Exactly solvable pieces for the mixed-spin (3/2, 1/2) Heisenberg model on a bond-depleted simple cubic lattice, J = (1, 1/3, 1/2)

Spins 3/2 (A and C sites) and 1/2 (B sites) sit on an infinite simple cubic lattice with 1/3 of its bonds removed. Its 3D cell has four sites (A1, A2, B, C), and C(−1,0,0) is C shifted by (−1,0,0) cells. Each cell's eight bonds form three symmetry classes:
class 1, J₁ = 1: B–C, B–C(−1,0,0) (making chains)
class 2, J₂ = 1/3: A1–A2, A1–A2(−1,0,0), A1–A2(0,−1,0), A1–A2(−1,−1,0) (making sheets)
class 3, J₃ = 1/2: A1–B, A2–B(0,0,−1) (making three-site paths)
H = Σ J Sᵢ·Sⱼ counts each bond once, with ħ = 1. Bound the ground-state energy per site, e.

Decimal bounds are rounded outwards (lower ones down, upper ones up). Gaps and percentages come from the printed numbers.

Let cₖ be the mean of ⟨S·S⟩ over class k. The classes have 1/2, 1 and 1/2 bonds per site, so e = (1/2)c₁ + (1/3)c₂ + (1/4)c₃. An operator inequality on a small piece, averaged over its symmetry copies, constrains c₁, c₂ and c₃ in any state. Minimizing e under such constraints gives a lower bound. A piece's sites are numbered as listed, and a sum of spins shares its letter with its quantum number.

Single bonds allow −5/4 ≤ c₁, c₃ ≤ 3/4 for spins 1/2 and 3/2 and −15/4 ≤ c₂ ≤ 9/4 for spins 3/2 and 3/2, so e ≥ −35/16, with the optimum c = (−5/4, −15/4, −5/4).

Stars.
(a) On the three-arm star {B, A1, C, C(−1,0,0)}, K = S₂+S₃+S₄ and T = S₁+K give S₁·K = (1/2)T(T+1) − (1/2)K(K+1) − 3/8, with minimum −11/4 at (K, T) = (9/2, 4) (next −9/4 at (7/2, 3), then −7/4 at (5/2, 2)). Its bonds 1–3, 1–4 (class 1) and 1–2 (class 3) give 2c₁ + c₃ ≥ −11/4, which the last optimum's −15/4 violates.
(b) On the four-arm star {A1, A2, A2(−1,0,0), A2(0,−1,0), A2(−1,−1,0)}, K = S₂+S₃+S₄+S₅ and T = S₁+K give S₁·K = (1/2)T(T+1) − (1/2)K(K+1) − 15/8, with minimum −21/2 at (K, T) = (6, 9/2) (next −9 at (5, 7/2), then −15/2 at (4, 5/2)). Its four bonds of class 2 give 4c₂ ≥ −21/2, which the last optimum's −15 violates.
By (a) and (b), e = (1/4)(2c₁ + c₃) + (1/12)(4c₂) ≥ −11/16 − 7/8 = −25/16, now at c = (−1, −21/8, −3/4).

Complete multipartite pieces.
(c) On the square {A1, A1(1,0,0), A2, A2(0,−1,0)} (opposite corners first), K = S₁+S₂, L = S₃+S₄ and T = K+L give K·L = (1/2)T(T+1) − (1/2)L(L+1) − (1/2)K(K+1), with minimum −12 at (K, L, T) = (3, 3, 0) (next −11 at (3, 3, 1)). Its four bonds of class 2 give 4c₂ ≥ −12, which the last optimum's −21/2 satisfies.
They gain nothing, as c = (−1, −21/8, −3/4) still satisfies the one inequality kept for these pieces.

Trial states give upper bounds.
Put A2 and B down and A1 and C up, reversing with each step along the third axis. Then 2 of 2, 4 of 4 and 2 of 2 bonds are antiparallel, so c = (−3/4, −9/4, −3/4) and e ≤ −21/16 = −1.3125.
On each antiparallel bond, with i up and j down, now apply exp(−2iθ SˣᵢSʸⱼ), and write s = sin θ, u = cos θ. These gates commute, and a partner of spin S shortens a site's mean spin by u^(2S). Summing 2S over a site's partners gives m = 13 (A1, A2), 12 (B) and 2 (C). With g = uᵐ⁻¹, a gated bond's ⟨S·S⟩ is multiplied by gᵢgⱼ + s(gᵢ + gⱼ):
  c₁ = −(3/4)u¹² − (3/4)su − (3/4)su¹¹
  c₂ = −(9/4)u²⁴ − (9/2)su¹²
  c₃ = −(3/4)u²³ − (3/4)su¹¹ − (3/4)su¹²
At s = 0.09, c ≈ (−0.8461, −2.4265, −0.8119) and e ≤ −1.4348.

Each row keeps the pieces above it, except in the last column. Gaps run from the exact fractions above to the −1.4348 of the gated state, relative to its magnitude.
pieces added | inequalities kept for these pieces (the strongest for each left side) | e ≥ | gap | e ≥ from these and single bonds
single bonds | 6 | −2.1875 | 52% | −2.1875
stars | 10 | −1.5625 | 8.9% | −1.5625
complete multipartite pieces | 1 | −1.5625 | 8.9% | −1.9375
The last column also rests on:
  for complete multipartite pieces, e = (1/2)c₁ + (1/4)c₃ + (1/12)(4c₂) ≥ −5/8 − 5/16 − 1 = −31/16
Of the inequalities kept in all rows together, eight aren't printed above, as no bound in the table needs them.

So −1.5625 ≤ e ≤ −1.4348. The gated state leaves slack 0.2459 in (a) and 0.7940 in (b). Multiplied by 1/4 and 1/12, that is 48% and 52% of the gap of 0.1277. With e ≤ −1.4348, the inequalities above force c₁ ≤ −0.494; −2.625 ≤ c₂ ≤ −2.241; c₃ ≤ 0.261.

Varying J₃ alone also uses:
  2c₁ ≥ −2, from equal weights on the two-arm star {B, C, C(−1,0,0)}
  c₁ + 2c₃ ≥ −11/4, from equal weights on the three-arm star {B, A1, C, A2(0,0,1)}
  2c₁ + 2c₃ ≥ −7/2, from equal weights on the four-arm star {B, A1, C, A2(0,0,1), C(−1,0,0)}
  4c₂ + c₃ ≥ −45/4, from equal weights on the five-arm star {A1, B, A2, A2(−1,0,0), A2(0,−1,0), A2(−1,−1,0)}
The bound is then a broken line:
J₃ | optimal c | e ≥
0 to 7/6 | (−1, −21/8, −3/4) | −11/8 − (3/8)J₃
7/6 to 2 | (−3/4, −41/16, −1) | −59/48 − (1/2)J₃